Relaxation rate of a birth–death process with saturable gain

A count n = 0, 1, 2, … rises by one at rate b(n) = 16(n + 1)/(n + 6) (saturable gain) and falls by one at rate d(n) = 0.25n + 0.1n(n − 1) (decay + pairwise competition). Bound the generator's gap Δ, with no cut-off on n.

Bounds are rounded outwards (lower ones down, upper ones up), and the constant B in Hardy's inequality is rounded up. Percentages come from the printed bounds.

For any observable f, the differences f(n+1) − f(n) decay under a tridiagonal matrix whose row n is −d(n), a(n) = b(n) + d(n+1), −b(n+1). Constants drop out, so its lowest level is Δ. A positive trial vector with successive ratios v(n) gives Chen's Barta-type bound Δ ≥ inf κ(n), κ = a(n) − d(n)/v(n−1) − b(n+1)v(n).
With v = 1, κ = (4n³ + 57n² + 233n − 1390)/[20(n + 6)(n + 7)], and runs −139/84, −0.979, −83/180, −7/180, 71/220, 85/132, …. Its least value is at n = 0, and gives no bound.

From π(n+1)/π(n) = b(n)/d(n+1), the equilibrium π runs 0.000015, 0.00016, 0.0011, 0.0047, 0.015, 0.037, 0.072, 0.113, 0.147, 0.160, 0.148, 0.118, 0.083, 0.051, 0.028, 0.013, 0.0058, 0.0023, …, with median 9. Hardy's inequality gives Δ ≥ 1/(4B), where B is the largest product of a tail's probability and the resistance Σ1/(πb) between it and the median. From the unrounded π, the largest on each side are 0.0000151 × 26378 for n ≤ 0 and 0.302 × 1.20 for n ≥ 11. So Δ ≥ 1/(4 × 0.399) ≥ 0.626.

To force κ ≥ x, take p(n) = b(n+1)v(n) from the pivots p(n) = a(n) − x − b(n)d(n)/p(n−1). Long values of b, d and a are shown to five digits, but used unrounded:
n | b | d | a | p at x = 1.55, rounded down | at 1.56, up
0 | 8/3 | 0 | 35/12 | 1.366 | 1.357
1 | 32/7 | 0.25 | 369/70 | 2.884 | 2.87
2 | 6 | 0.7 | 7.35 | 4.343 | 4.327
3 | 64/9 | 1.35 | 419/45 | 5.55 | 5.533
4 | 8 | 2.2 | 11.25 | 6.528 | 6.51
5 | 96/11 | 3.25 | 291/22 | 7.332 | 7.311
6 | 28/3 | 4.5 | 917/60 | 8.005 | 7.979
7 | 128/13 | 5.95 | 1134/65 | 8.577 | 8.544
8 | 72/7 | 7.6 | 2763/140 | 9.071 | 9.027
9 | 32/3 | 9.45 | 133/6 | 9.504 | 9.441
10 | 11 | 11.5 | 24.75 | 9.889 | 9.791
11 | 192/17 | 13.75 | 2337/85 | 10.24 | 10.08
12 | 104/9 | 16.2 | 5473/180 | 10.57 | 10.28
13 | 224/19 | 18.85 | 6363/190 | 10.91 | 10.32
14 | 12 | 21.7 | 36.75 | 11.33 | 9.958
15 | 256/21 | 24.75 | 844/21 | 12.01 | 8.332
16 | 136/11 | 28 | 9639/220 | 13.43 | 0.7052
17 | 288/23 | 31.45 | 47.622 | – | −512.3
As p(16) ≥ b(17), continue with v = 1. Then κ(17 + j) − 1.55 ≥ (2j³ + 115j² + 2091j + 10792)/[10(j + 23)(j + 24)] ≥ 0, so Δ ≥ 1.55. The pivot −512.3 shows that a finite block has a level at or below 1.56, so Δ ≤ 1.56.

The same two tests, with x optimized:
pivots kept | tail v | Δ ≥ | Δ ≤ | width over the best upper bound | seconds
3 | 1 | none | 2.37 | – | 0.1
6 | 1 | 0.484 | 2.22 | 112% | 0.1
9 | 1 | 1.12 | 2.07 | 61% | 0.1
13 | 1 | 1.507 | 1.69 | 12% | 0.1
16 | 1 | 1.5496 | 1.569 | 1.2% | 0.1
19 | 1 | 1.55270 | 1.55355 | 0.055% | 0.1
22 | 1 | 1.55279 | 1.55282 | 0.0019% | 0.1

So 1.55279 ≤ Δ ≤ 1.55282, a width of 0.0019% of the upper bound. Hardy reaches 40% of that bound. The test function n has ⟨b⟩/Var n ≈ 10.6/6.26, about 1.09 times that bound (uncertified).